The lowest band of a two-dimensional electron in a reversing magnetic field

H = −∂²/∂x² + (−i∂/∂y − A(x))² acts in the continuum plane. The field B = A′ is 1 for x < 0, 0.5 for 0 < x < 1.5, −0.5 for 1.5 < x < 3 and 1 for x > 3, and A(0) = 0. Enclose E, the bottom of the spectrum.

Bounds are rounded outwards (lower ones down, upper ones up), and the least values of G and the parabolas' minima are rounded down. Gaps come from the printed numbers.

Here A = x, ½x, −½x + 1.5 and x − 3 in turn. For ψ = e^(iky)f(x), the potential for f is (A − k)², with lowest level E(k). The commutator of the two velocities gives H ≥ B ≥ −0.5. Keeping some kinetic energy, H ≥ −0.7975∂²/∂x² + 0.45B, a potential with steps 0.45, 0.225, −0.225 and 0.45 whose spectrum starts above 0.197.

From above, take f = 5 + 4x − x² on −1 < x < 5, and 0 elsewhere.
x | ∫f² | ∫f′² | ∫Af² | ∫A²f²
−1 to 0 | 46/5 | 76/3 | −73/30 | 106/105
0 to 1.5 | 12903/160 | 21/2 | 45099/1280 | 336519/17920
1.5 to 3 | 18393/160 | 3/2 | 56727/1280 | 399267/17920
3 to 5 | 272/5 | 104/3 | 464/15 | 2816/105
The best k is ⟨A⟩ ≈ 0.4169, with energy 0.2778 + 0.2658 − 0.1738, so E ≤ 0.370.

At k = 0.4, for any continuous F, expanding ∫(f′ + Ff)² ≥ 0 bounds E(k) by the least of G = F′ − F² + (A − 0.4)².
x | F | G | least
below 0 | −0.76 + 0.8x | 0.3824 + 0.416x + 0.36x² | 0.262
0 to 0.25 | −0.76 + 0.68x | 0.2624 + 0.6336x − 0.2124x² | 0.262
0.25 to 0.5 | −0.72 + 0.52x | 0.1616 + 0.3488x − 0.0204x² | 0.247
0.5 to 0.75 | −0.68 + 0.44x | 0.1376 + 0.1984x + 0.0564x² | 0.250
0.75 to 1 | −0.65 + 0.4x | 0.1375 + 0.12x + 0.09x² | 0.278
1 to 1.25 | −0.57 + 0.32x | 0.1551 − 0.0352x + 0.1476x² | 0.267
1.25 to 1.5 | −0.47 + 0.24x | 0.1791 − 0.1744x + 0.1924x² | 0.261
1.5 to 1.75 | −0.41 + 0.2x | 1.2419 − 0.936x + 0.21x² | 0.247
1.75 to 2 | −0.48 + 0.24x | 1.2196 − 0.8696x + 0.1924x² | 0.250
2 to 2.25 | −0.56 + 0.28x | 1.1764 − 0.7864x + 0.1716x² | 0.275
2.25 to 2.5 | −0.56 + 0.28x | 1.1764 − 0.7864x + 0.1716x² | 0.275
2.5 to 2.75 | −0.46 + 0.24x | 1.2384 − 0.8792x + 0.1924x² | 0.242
2.75 to 3 | −0.46 + 0.24x | 1.2384 − 0.8792x + 0.1924x² | 0.275
3 to 3.25 | −0.82 + 0.36x | 11.2476 − 6.2096x + 0.8704x² | 0.260
3.25 to 3.5 | −1.21 + 0.48x | 10.5759 − 5.6384x + 0.7696x² | 0.269
3.5 to 3.75 | −1.21 + 0.48x | 10.5759 − 5.6384x + 0.7696x² | 0.248
3.75 to 4 | −1.21 + 0.48x | 10.5759 − 5.6384x + 0.7696x² | 0.254
above 4 | −2.89 + 0.9x | 4.1079 − 1.598x + 0.19x² | 0.747
So E(0.4) ≥ 0.242, against an uncertified estimate of 0.310.

Outside −2.5 ≤ k ≤ 3.25, |A − k| ≥ 2.5 for 0 ≤ x ≤ 3. Any zero of A − k then has 2.5 magnetic lengths of uniform field on each side. Cut out with Neumann ends, that oscillator starts above 0.98|B|, and the potential is higher everywhere else, so E(k) ≥ 0.98. In between, E(k) − k² is a minimum of functions linear in k, so it's concave and lies above its chords. Fine step potentials bound E(k) at each node:
k | E(k) ≥ | parabola below E back to the last node (rounded) | its minimum
−2.5 | 0.999 | – | –
−1.1 | 0.960 | k² + 3.5721k + 3.6794 | 0.489 at −1.79
0 | 0.436 | k² + 0.6236k + 0.4360 | 0.338 at −0.31
0.4 | 0.309 | k² − 0.7175k + 0.4360 | 0.307 at 0.36
0.6 | 0.342 | k² − 0.8350k + 0.4830 | 0.308 at 0.42
1.5 | 0.936 | k² − 1.4400k + 0.8460 | 0.327 at 0.72
2.4 | 0.999 | k² − 3.8300k + 4.4310 | 0.763 at 1.92
3.25 | 0.999 | k² − 5.6500k + 8.7990 | 0.818 at 2.83
The weakest stretch, 0 to 0.4, gives E ≥ 0.307.

Finite elements at k = 0.402 give E ≤ 0.309997. Adding nodes where the bound is weakest, with each E(k) bounded to five places:
nodes | weakest k | lower | gap/max abs(B) | seconds
2 | 0.37 | −7.3 | 7.6 | 1
4 | −1.14 | −0.9 | 1.2 | 2
7 | 0.38 | 0.293 | 0.017 | 3
11 | 0.41 | 0.309941 | 5.6e-5 | 4
With 11 nodes, the parabolas stay above the unrounded upper bound outside [0.38, 0.44], so any minimizing k lies there.

At k = 0.402, ⟨x⟩ ≈ 1.89, ⟨(A − k)²⟩ ≈ 0.108 and E″ ≈ 1.6, and the regions hold 0.0471, 0.3280, 0.4478 and 0.1771 of the state (uncertified). The band dips at least 0.690 below the bulk Landau level 1.